The vertical singlet–triplet gap of 3,4-dimethylenepyrrole, by partitioning

3,4-Dimethylenepyrrole, C₆H₇N, is the planar ring NH–CH–C(CH₂)–C(CH₂)–CH, numbered 1 to 5 in that order, with C6 on C3 and C7 on C4. The ring atoms lie on a circle in the yz plane, with z pointing from its centre to N1 and numbers increasing from +z towards +y, and outside bonds are radial (120° angles within substituents). Its bonds, and their symmetric copies, are N1–C2 = 1.35, C2–C3 = 1.44, C3–C4 = 1.51, C3–C6 = 1.36, N–H = 1.01 and C–H = 1.09 Å. Ĥ is the Coulomb Hamiltonian of 8 π electrons (42 more are frozen) in 7 orbitals: π₁² π₂² π₃² π₄² of Hartree–Fock (RHF) in cc-pVDZ, and the 3 virtual π combinations closest to the STO-3G space. Its rounded integrals define a finite-basis problem, not the continuum one. Energies are in mEh, with totals counted from E(RHF) = −285.624 Eh. The Fock levels are π₁ −580 (50% on N1), π₂ −407 (25% each on C3 and C4), π₃ −360, π₄ −199 (29% each on C2 and C5), π₅ 143 (24% each on C6 and C7), π₆ 327 (20% each on C2 and C5) and π₇ 425 (32% each on C3 and C4). Percentages are uncertified weights of orbitals on atoms and, below, of vectors in excitations i → a of the RHF determinant (only the largest are listed). The active orbitals are then relaxed to minimize the mean energy of the two states below (CASSCF), and keep their names.

Bound G = E(triplet) − E(singlet) between the lowest states of each spin in these orbitals (labels in C₂v), from growing sets of perturbatively selected configurations. Bounds are rounded outwards. Widths are taken from the printed bounds; other table entries, intermediate steps and diagnostics use unrounded values.

As an exception, the bounds on G come from the printed bounds on the two energies. The Ritz bound U is rounded up.

Each set starts from the heaviest configuration in its spin's lowest state, as found by an untimed diagonalization. The kept configurations give a Ritz bound U, with residual r. Replacing Ĥ's block among the others by anything smaller gives a lower bound, as a small Schur complement. Two choices are a flat floor q, and a scaled diagonal U + κ(D − U), with D each configuration's mean energy. The best q and κ are found from that whole block, and proved by Cholesky factorizations. For small r, the scaled bound is usually about U − e₂/κ, where e₂ = Σr²/(D − U) is the second-order correction.

The singlet (254 ¹A₁ states) starts from RHF's occupations. Its largest second-order terms are 27.9 (π₄² → π₅²), 13.0 (π₃ π₄ → π₅ π₆) and 6.51 (π₂ π₄ → π₅ π₇). With a residual norm of 239.68 and q = 21, the flat bound is 12.49 − √(8.51² + 239.68²) ≈ −227.4.
kept | ms | U | ‖r‖ | q | flat bound | e₂ | κ | scaled bound | state that limits κ
1 | 28 | 4.0 | 240 | 21 | −227.4 | 99.2 | 0.05 | −218.0 | 53% π₄² → π₅²
4 | 26 | −40.6 | 214 | 96 | −203.1 | 55.3 | 0.25 | −178.7 | 21% π₃ π₄ → π₅²
11 | 24 | −65.2 | 173 | 148 | −164.7 | 31.9 | 0.36 | −138.4 | 21% π₄² → π₅ π₆
28 | 27 | −86.5 | 127 | 338 | −125.3 | 13.8 | 0.49 | −116.0 | 15% π₂ π₄² → π₅² π₆
59 | 34 | −98.3 | 73.1 | 428 | −110.0 | 3.77 | 0.58 | −105.5 | 4.6% π₁ π₂ π₄² → π₅² π₇²
115 | 49 | −101.5 | 43.0 | 456 | −105.3 | 1.10 | 0.67 | −103.3 | 6.9% π₁² π₃ π₄ → π₅² π₇²
With 59 kept, the scaled bound is 2.8 under the uncertified −102.735, and the flat one 7.3. Plain U − e₂ is no bound: with 1 kept it gives −95.2, above that −102.735.

The triplet (300 ³B₂ states) starts from π₄ → π₅. Its largest second-order terms are 12.2 (π₃ → π₆), 10.0 (π₃ π₄ → π₅ π₇) and 7.16 (π₂ π₄ → π₅ π₆). With a residual norm of 218.08 and q = 24, the flat bound is 15.79 − √(8.21² + 218.08²) ≈ −202.5.
kept | ms | U | ‖r‖ | q | flat bound | e₂ | κ | scaled bound | state that limits κ
1 | 39 | 7.6 | 218 | 24 | −202.5 | 77.8 | 0.06 | −190.5 | 46% π₃ → π₅
5 | 32 | −12.4 | 203 | 26 | −200.0 | 58.2 | 0.13 | −173.5 | 43% π₃ → π₅
12 | 42 | −31.0 | 186 | 92 | −169.3 | 38.9 | 0.37 | −116.4 | 58% π₃ → π₅
32 | 34 | −57.0 | 129 | 112 | −133.2 | 15.9 | 0.46 | −90.8 | 43% π₃ → π₅
68 | 50 | −69.6 | 80.0 | 360 | −85.9 | 5.11 | 0.60 | −78.6 | 6.9% π₂ π₃ π₄² → π₅² π₆²
135 | 73 | −74.2 | 43.3 | 565 | −77.5 | 1.29 | 0.68 | −76.3 | 11% π₁² π₂ → π₅ π₆ π₇
With 68 kept, the scaled bound is 2.9 under the uncertified −75.696, and the flat one 10. Plain U − e₂ is no bound: with 1 kept it gives −70.2, above that −75.696. Ignoring the signs outside the kept 68, as Gershgorin's discs do, would cut κ from 0.60 to −0.29.

Factorizations show that no other symmetry of either spin in this space falls below its bound. Row by row, with the better lower bound, G lies in [−194.5, 225.6], [−132.9, 166.3], [−51.2, 107.4], [−4.3, 59.0], [19.7, 35.9] and [25.2, 29.1]. The last is [0.68, 0.80] eV, with a width of 14% of the uncertified |G| = 27.04 mEh. In this space the singlet is lower, as row 5 is the first to show.